Covering a molecule with small reduced density matrices: 5 electrons in 6 orbitals of C₆⁺ as a straight chain with spacing 2.00 Å

C₆⁺, as a straight chain with spacing 2.00 Å. It lies along z. We keep 5 electrons in 6 atom-centred combinations of ROHF/6-31G orbitals of the doublet, and freeze the other 30. They are 1 = s(C4), 2 = py(C4), 3 = py(C5), 4 = px(C3), 5 = px(C4), 6 = p(C5→C4).

H = Σ h_pq E_pq + ½ Σ (pq|rs)(E_pq E_rs − δ_qr E_ps), where E_pq = a_p†a_q + b_p†b_q, and a and b annihilate up and down electrons. Our bounds are for this finite model, defined by these rounded integrals, with h_pq = h_qp, (pq|rs) = (qp|rs) = (rs|pq) and all others zero. All energies are in millihartree.
h11 = −2552, h22 = −2141, h33 = −1689, h44 = −1325, h55 = −2144, h66 = −1787, h16 = −183, h23 = −9, h45 = −18
(11|11) = 640, (11|22) = 573, (11|33) = 272, (11|44) = 228, (11|55) = 571, (11|66) = 326, (22|22) = 579, (22|33) = 243, (22|44) = 239, (22|55) = 519, (22|66) = 285, (33|33) = 561, (33|44) = 136, (33|55) = 239, (33|66) = 519, (44|44) = 577, (44|55) = 243, (44|66) = 160, (55|55) = 577, (55|66) = 285, (66|66) = 601
(12|12) = 115, (13|13) = 1, (14|14) = 1, (15|15) = 115, (16|16) = 9, (23|23) = 3, (25|25) = 29, (26|26) = 3, (34|34) = 1, (36|36) = 30, (45|45) = 3, (46|46) = 1, (56|56) = 3
(11|16) = −8, (11|23) = −14, (11|45) = −16, (22|16) = 4, (22|23) = −15, (22|45) = −12, (33|16) = −28, (33|23) = −12, (33|45) = −2, (44|16) = 13, (44|23) = −4, (44|45) = −14, (55|16) = 4, (55|23) = −13, (55|45) = −14, (66|16) = −31, (66|23) = −12, (66|45) = −4
(12|13) = −3, (12|26) = 6, (12|36) = 7, (13|36) = −1, (14|15) = −5, (15|46) = 3, (15|56) = 7, (16|23) = 1, (16|45) = 1, (23|45) = 1, (24|25) = −1, (25|35) = −1, (46|56) = 1

We want to raise a lower bound on the energy E of the lowest doublet by treating small clusters of orbitals exactly. Which clusters should they be, and how much does it matter that they agree where they overlap? The variational 2-RDM (two-electron reduced density matrix) lower bound, or bootstrap, is a semidefinite program. Its unknowns are the one- and two-body moments (expectation values), and it minimizes ⟨H⟩ under conditions that the true state meets. The moments that it finds, the minimizer, need not be those of any state. They can be taken real, and averaged over spin rotations and the changes of orbitals' signs that leave H unchanged. For an open shell, averaging over rotations makes the program smaller but the bound weaker. We start with the sum rules ⟨N⟩ = 5, ⟨E_pq N⟩ = 5⟨E_pq⟩ and ⟨S²⟩ = ¾, and with ⟨O†O⟩ ≥ 0 for every O that removes two electrons (the P condition), adds two (Q) or moves one (G). At each step we try several further conditions, and keep the cheapest that gains at least three quarters as much as the best.

For orbital 1, say, α1 = a1†a1, β1 = b1†b1, α1′ = 1 − α1, n1 = E11, q1 = n1 − 1, S1 is its spin, and z1 and s1 project on zero and single occupation. A configuration lists the number of electrons in each orbital. The upper bound comes from a trial state, here the lowest doublet eigenvector, at −7230.050. Its main configurations, with their weights rounded down, are 211100 38.4%, 211010 19.3%, 111101 13.7%, 111011 12.9%, 202010 4.4%, 202100 3.7%. Numbers are computed in floating point unless they are called proved. Proved bounds are rounded outwards. Unproved energies and gains can be off by 1 in their last digit, as we round them so that they add up. Working uses the printed numbers, an expectation value given without working uses the unrounded moments, and a 0 may be a small number rounded.

Step 1. P, Q and G give −7254.974, which leaves a gap of 24.924. We show a few of the moments, rounded, in units of 10⁻³. We mostly pick ones that differ a lot from the trial state's, or that a test below depends on.
moment | meaning | trial state | minimizer
q2 | excess electrons in py(C4) | −63 | −305
s5 | px(C4) singly occupied | 398 | 582
z1 | s(C4) empty | 25 | 41
q4q5 | excess electrons in px(C3) times excess electrons in px(C4) | 0 | −74
S1·S5 | spin correlation of s(C4) and px(C4) | 17 | 55
S4·S5 | spin correlation of px(C3) and px(C4) | 0 | −159
E21² | a pair from s(C4) to py(C4) | −22 | −120
Against the trial state, the minimizer changes the terms of H that move no electrons by −22.49. Among the others, it saves most on moving a pair from s(C4) to py(C4) (−11.23), then an electron from px(C3) to px(C4) (−6.68).

Erdahl's T1 condition is ⟨O†O + OO†⟩ ≥ 0 for any sum O of products of three annihilators. The three-body terms cancel. T2 is like T1, but for products of a creator followed by two annihilators. The negative eigenvalues of the whole T1 matrix, over spin orbitals, add up to −671 in those units, with most weight on products of the orbitals 125 (12%), 445 (6%), 233 (6%) and 455 (6%). Those of T2 add up to −2367, led by 1†16 (4%), 1†15 (3%), 3†12 (3%) and 2†23 (3%).

To find the numbered tests, we scan thousands of simple inequalities at the minimizer, and pick a few that it breaks, favouring short ones with a large estimated gain.

(1) X = −q4 − q5, or 2 less the electrons in px(C3) and px(C4), takes integer values, so X² ≥ X.
⟨X⟩ = ⟨−q4 − q5⟩ = −(−366) − (−346) = 712
⟨X²⟩ = ⟨2 − s4 − s5 + 2 q4q5⟩ = 2000 − 629 − 582 + 2(−74) = 641
⟨½X(X − 1)⟩ = ½(641) − ½(712) = −35.5, which is impossible. The trial state gives 7.9.

(2) W = 5 S1·S6 − 3 S1·S5 vanishes unless s(C4) has an unpaired electron. If only orbital 6 has one too, W ≥ −15/4, and if only 5 has, W ≥ −¾. If both have, W is ½ in the quartet and −4 or 3 in the doublets. So W ≥ −4 s1.
⟨4 s1 + 5 S1·S6 − 3 S1·S5⟩ = 4(305) + 5(−233) − 3(55) = −110, which is impossible. The trial state gives 67.

We can ask that a few orbitals have a positive reduced density matrix, with only the electron numbers and spins that the other orbitals can complete. Its higher moments are new unknowns, shared with any other condition on those orbitals.
A condition's cost is its number of Lagrange multipliers: one for an equation or inequality, and r(r + 1)/2 for each spin block with r rows, which makes 2034 for P, Q and G. Its least eigenvalue is that of its matrix at the current minimizer, in the moments' units, with a row for each distinct product of operators. Its gain is the rise in the bound when we add it and solve again. A density matrix has a row for each allowed state. Higher moments are chosen to make the least eigenvalue as large as possible, even where kept conditions share them.
We rank the small sets of orbitals by an estimate of their gain, and try the leading ones and a few others. Once we have kept two sets of four orbitals, we rank only sets of three, and try a set of four only if a test points to it or it was a runner-up in the last step.
condition | cost | least eigenvalue | gain
density matrix of {4,5} | 15 | −9.6 | 2.041
density matrix of {1,2,6} | 104 | −1.3 | 6.621
density matrix of {1,3,6} | 104 | −0.84 | 3.992
density matrix of {1,5,6} | 104 | −1.8 | 7.228
density matrix of {2,4,5} | 104 | −2.6 | 2.711
density matrix of {1,2,5,6} | 846 | −0.67 | 13.235
density matrix of {1,4,5,6} | 846 | −1.2 | 11.375
We keep the density matrix of {1,2,5,6}, and the gap falls to 11.689.

T2′ extends T2 by letting each of its two squares add its own single annihilators, on any of the same orbitals, to O. Braces limit O to some orbitals. Doublet or quartet limits O to that spin. An independent density matrix keeps its higher moments to itself, which matters only if it has two or more orbitals in common with another. Three-positivity is ⟨O†O⟩ ≥ 0 for every O with terms of degree one and three, with the three-body moments as new unknowns.
How much of that density matrix was needed? Each of these follows from it, and is tried in its place.
condition | cost | least eigenvalue | gain | part of its gain
T1 on {1,2,5,6} | 220 | −15 | 2.298 | 17%
quartet T2 on {1,2,5,6} | 300 | −18 | 5.298 | 40%
density matrices of {1,2,5}, {1,2,6}, {1,5,6} and {2,5,6} | 416 | −1.8 | 8.921 | 67%
independent density matrices of {1,2,5}, {1,2,6}, {1,5,6} and {2,5,6} | 416 | – | 8.912 | 67%
T2′ on {1,2,5,6} | 2928 | −37 | 11.534 | 87%
T1 on {1,2,5,6} plus T2′ on {1,2,5,6} | 3148 | – | 11.534 | 87%
three-positivity on {1,2,5,6} | 5732 | −29 | 12.863 | 97%

Step 2. The unit is now 10⁻⁴.
moment | meaning | trial state | minimizer
q2 | excess electrons in py(C4) | −629 | −2720
s5 | px(C4) singly occupied | 3978 | 5505
q4q5 | excess electrons in px(C3) times excess electrons in px(C4) | 0 | −627
S4·S5 | spin correlation of px(C3) and px(C4) | 0 | −1410
E54 | an electron from px(C3) to px(C4) | 4741 | 5326

(3) This tests the amplitude for moving an electron from px(C3) to px(C4) with the T1 operators u = a4b4a5 and v = a4a5b5, writing (u,v) for ⟨u†v + vu†⟩.
(u,u) = ⟨α4β4α5 + α4′β4′α5′⟩ = ⟨1 − α4 − β4 − α5 + α4β4 + α4α5 + β4α5⟩ = 10000 − 3181 − 3181 − 3081 + 21 + 5 + 944 = 1527
(v,v) = ⟨α4α5β5 + α4′α5′β5′⟩ = ⟨1 − α4 − α5 − β5 + α4α5 + α4β5 + α5β5⟩ = 10000 − 3181 − 3081 − 3081 + 5 + 944 + 329 = 1935
(u,v) = ⟨b5†b4 − b5†b4α4 − b5†b4α5⟩ = 2663 − 141 − 501 = 2021
For O = u − v, (O,O) = 1527 + 1935 − 2(2021) = −580, which is impossible. The trial state gives 262.

(4) X = −q2 − q3, or 2 less the electrons in py(C4) and py(C5), takes integer values, so X² ≥ X.
⟨X⟩ = ⟨−q2 − q3⟩ = −(−2720) − 460 = 2260
⟨X²⟩ = ⟨2 − s2 − s3 + 2 q2q3⟩ = 20000 − 6870 − 8720 + 2(−1301) = 1808
⟨½X(X − 1)⟩ = ½(1808) − ½(2260) = −226, which is impossible. The trial state gives 42.

condition | cost | least eigenvalue | gain if independent | gain
density matrix of {2,3} | 15 | −43 | – | 0.647
density matrix of {4,5} | 15 | −75 | – | 1.423
density matrix of {1,3,6} | 104 | −1.1 | 0.115 | 0.134
density matrix of {1,4,5} | 104 | −22 | 2.399 | 2.461
density matrix of {2,3,4} | 104 | −23 | – | 1.273
density matrix of {2,3,5} | 104 | −13 | 1.504 | 1.645
density matrix of {1,3,4,5} | 846 | −7.2 | 2.990 | 3.034
density matrix of {2,3,4,5} | 846 | −14 | 5.311 | 5.382
We keep the density matrix of {2,3,4,5}, and the gap falls to 6.307.

Step 3.
moment | meaning | trial state | minimizer
q2 | excess electrons in py(C4) | −629 | −1140
S4·S5 | spin correlation of px(C3) and px(C4) | 0 | −363
S4·S6 | spin correlation of px(C3) and p(C5→C4) | −30 | 121
E54 | an electron from px(C3) to px(C4) | 4741 | 4925
E21² | a pair from s(C4) to py(C4) | −220 | −375

The negative eigenvalues of T1 add up to −591, led by 336 (22%), 145 (10%), 133 (10%) and 233 (7%). Those of T2 add up to −1982, led by 1†33 (6%), 2†36 (6%), 3†12 (6%) and 3†23 (5%).

condition | cost | least eigenvalue | gain if independent | gain
density matrix of {1,2,3} | 104 | −3.9 | 0.595 | 0.756
density matrix of {1,2,4} | 104 | 0.46 | 0.000 | 0.000
density matrix of {1,3,4} | 104 | 0.46 | 0.000 | 0.000
density matrix of {2,3,6} | 104 | −4.1 | 0.581 | 1.010
We keep the density matrix of {2,3,6}, and the gap falls to 5.297.

In one more step we solve with 4 conditions, but the one that we would keep narrows the gap by only 2%. We stop without it.

These three additions cost 1796. Leaving out each addition in turn would lose 11.344, 4.841 and 1.010. For comparison, P, Q and G would leave 9.162 with the density matrices of all triples at a cost of 2080, or 13.544 with all of T1 at a cost of 2695, or 2.627 with all of T2′ at a cost of 30201.

For the member of the multiplet with Sz = S, which S₊ annihilates, instead of the average over rotations, P, Q and G alone would cost 5772 and leave an energy gap of 16.676.

For the conditions that we kept, the Lagrange multipliers write H as a constant plus terms with nonnegative expectation values (a sum-of-squares certificate, too long to print). Rounding them and the trial state, checking in exact arithmetic and rounding the result outwards proves −7235.348 ≤ E ≤ −7230.050.
Evaluating the certificate in the trial state shows where the remaining gap is, rounded so as to add up: 1.466 in P, 0.021 in Q, 1.835 in G, 0.597 in the density matrix of {1,2,5,6}, 0.977 in the density matrix of {2,3,4,5} and 0.401 in the density matrix of {2,3,6}.